A two-dimensional donor in a disc with a harmonic potential: hypervirial bounds

In effective atomic units, H = −½∇² − 1/r + 0.00125r² acts in the 2D continuum region r < 8, with ψ = 0 at r = 8. States go as e^(imφ). Use moments of the density to locate E, the lowest level with m = −3, and its force on the wall at r = R = 8, meaning −∂E/∂R at fixed potential. Levels are counted within that sector.

Bounds, including intermediate ones, are rounded outwards (lower ones down, upper ones up), and the e at which the search starts is rounded down. Gaps come from the printed numbers.

With r = 8x and e = 128E, u = √r × (radial function) obeys −u″ + Qu = eu, where Q = (35/4)/x² − 16/x + (256/25)x². Let ∫u² dx = 1 and w = u′(1)². For g(0) = 0, the commutator with g∂ + ∂g gives ⟨Dg⟩ = g(1)w, where Dg = ½g‴ + 2(e − Q)g′ − Q′g. So
  g = x: w = 2e + 16⟨1/x⟩ − (1024/25)⟨x²⟩
  g = x²: w = 4e⟨x⟩ − (35/2)⟨1/x⟩ + 48 − (1536/25)⟨x³⟩
  g = x³: w = 6e⟨x²⟩ − 32 + 80⟨x⟩ − (2048/25)⟨x⁴⟩
  g = x⁴: w = 8e⟨x³⟩ − (81/2)⟨x⟩ + 112⟨x²⟩ − (512/5)⟨x⁵⟩
  g = x⁵: w = 10e⟨x⁴⟩ − 40⟨x²⟩ + 144⟨x³⟩ − (3072/25)⟨x⁶⟩
  g = x⁶: w = 12e⟨x⁵⟩ − (55/2)⟨x³⟩ + 176⟨x⁴⟩ − (3584/25)⟨x⁷⟩
  g = x⁷: w = 14e⟨x⁶⟩ + 208⟨x⁵⟩ − (4096/25)⟨x⁸⟩
  g = x⁸: w = 16e⟨x⁷⟩ + (91/2)⟨x⁵⟩ + 240⟨x⁶⟩ − (4608/25)⟨x⁹⟩
If Dg > 0 inside and g(1) ≤ 0, the two sides have opposite signs, so no level has that e. Dg is linear in e, so checking two energies excludes all between. The windows below are placed knowing the levels, from local-energy bounds.

The term 0.00125r² is at least 0. Removing the wall at r = 8 lowers every level, to the Coulomb level n = 3 + 1/2 = 7/2, so E ≥ −1²/(2·3.5²) ≥ −0.04082. The search therefore starts at e = −6.

g = x − 2x² + x³ has g(1) = 0 and
  x·Dg = e(2x − 8x² + 6x³) + 51 − 128x + 80x² − (1024/25)x³ + (3072/25)x⁴ − (2048/25)x⁵.
At e = −6 that is 51 − 140x + 128x² − (1924/25)x³ + (3072/25)x⁴ − (2048/25)x⁵, which stays above 2.9 on 0 < x < 1, coming closest near x = 1.
At e = 1 that is 51 − 126x + 72x² − (874/25)x³ + (3072/25)x⁴ − (2048/25)x⁵, which stays above 1.6 on 0 < x < 1, coming closest near x = 0.74.
This excludes −6 ≤ e ≤ 1.

g = x − 3x³ + 2x⁴ has g(1) = 0 and
  x·Dg = e(2x − 18x³ + 16x⁴) + 16 + 96x − 321x² + (4576/25)x³ + (6144/25)x⁵ − (1024/5)x⁶.
At e = 1 that is 16 + 98x − 321x² + (4126/25)x³ + 16x⁴ + (6144/25)x⁵ − (1024/5)x⁶, which stays above 4.9 on 0 < x < 1, coming closest near x = 0.69.
At e = 6 that is 16 + 108x − 321x² + (1876/25)x³ + 96x⁴ + (6144/25)x⁵ − (1024/5)x⁶, which stays above 0.17 on 0 < x < 1, coming closest near x = 0.72.
This excludes 1 ≤ e ≤ 6.

g = x − 8x² + 38x³ − 78x⁴ + 67x⁵ − 20x⁶ has g(1) = 0 and
  x·Dg = e(2x − 32x² + 228x³ − 624x⁴ + 670x⁵ − 240x⁶) + 156 − 1600x + 6199x² − (286424/25)x³ + (267238/25)x⁴ − (165824/25)x⁵ + (39936/5)x⁶ − (205824/25)x⁷ + (14336/5)x⁸.
At e = 6 that is 156 − 1588x + 6007x² − (252224/25)x³ + (173638/25)x⁴ − (65324/25)x⁵ + (32736/5)x⁶ − (205824/25)x⁷ + (14336/5)x⁸, which stays above 0.039 on 0 < x < 1, coming closest near x = 1.
At e = 12 that is 156 − 1576x + 5815x² − (218024/25)x³ + (80038/25)x⁴ + (35176/25)x⁵ + (25536/5)x⁶ − (205824/25)x⁷ + (14336/5)x⁸, which stays above 0.36 on 0 < x < 1, coming closest near x = 0.60.
This excludes 6 ≤ e ≤ 12.

g = x − 18x² + 149x³ − 633x⁴ + 1407x⁵ − 1657x⁶ + 981x⁷ − 230x⁸ has g(1) = 0 and
  x·Dg = e(2x − 72x² + 894x³ − 5064x⁴ + 14070x⁵ − 19884x⁶ + 13734x⁷ − 3680x⁸) + 331 − 5632x + (75113/2)x² − (3180424/25)x³ + (12464071/50)x⁴ − (7595952/25)x⁵ + (1292011/5)x⁶ − (5702304/25)x⁷ + (5938688/25)x⁸ − (4018176/25)x⁹ + (211968/5)x¹⁰.
At e = 31 that is 331 − 5570x + (70649/2)x² − (2487574/25)x³ + (4614871/50)x⁴ + (3308298/25)x⁵ − (1790009/5)x⁶ + (4941546/25)x⁷ + (3086688/25)x⁸ − (4018176/25)x⁹ + (211968/5)x¹⁰, which stays above 0.1 on 0 < x < 1, coming closest near x = 0.75.
At e = 41 that is 331 − 5550x + (69209/2)x² − (2264074/25)x³ + (2082871/50)x⁴ + (6825798/25)x⁵ − (2784209/5)x⁶ + (8375046/25)x⁷ + (2166688/25)x⁸ − (4018176/25)x⁹ + (211968/5)x¹⁰, which stays above 0.71 on 0 < x < 1, coming closest near x = 0.42.
This excludes 31 ≤ e ≤ 41.

Local-energy bounds show that the lowest level is the only one between e = 12 and 31, with the next Δ ≈ 48.4 higher. For each degree of g, linear programs extend chains of excluded windows inwards from those two values until the steps become small, each aimed part of the way to the known level and checked exactly. On what is left, any g with g(1) = 1 puts w between the extremes of Dg.
degree | new windows | e ≥ | e ≤ | gap/Δ | w ≥ | w ≤ | seconds
4 | 0 | 12 | 31 | 0.39 | 32 | 75 | 0.06
6 | 3 | 13 | 31 | 0.37 | 36 | 75 | 0.1
8 | 12 | 17.9 | 21.3 | 0.070 | 46.2 | 53.2 | 0.3
10 | 14 | 18.91 | 19.30 | 0.0081 | 48.25 | 49.08 | 0.5
12 | 15 | 19.103 | 19.154 | 0.0011 | 48.66 | 48.78 | 0.7
14 | 16 | 19.1201 | 19.1243 | 8.7e-5 | 48.7001 | 48.7089 | 0.9
The best of these give 0.149375 ≤ E ≤ 0.149409, and the force w/(2R³) = w/1024 lies between 0.0475586 and 0.0475673.

The eigenfunction has e ≈ 19.12, ⟨1/x⟩ ≈ 1.704, ⟨x⟩ ≈ 0.6245 and ⟨x²⟩ ≈ 0.4101 (uncertified), so the first relation reads w ≈ 38.24 + 27.26 − 16.80 ≈ 48.7.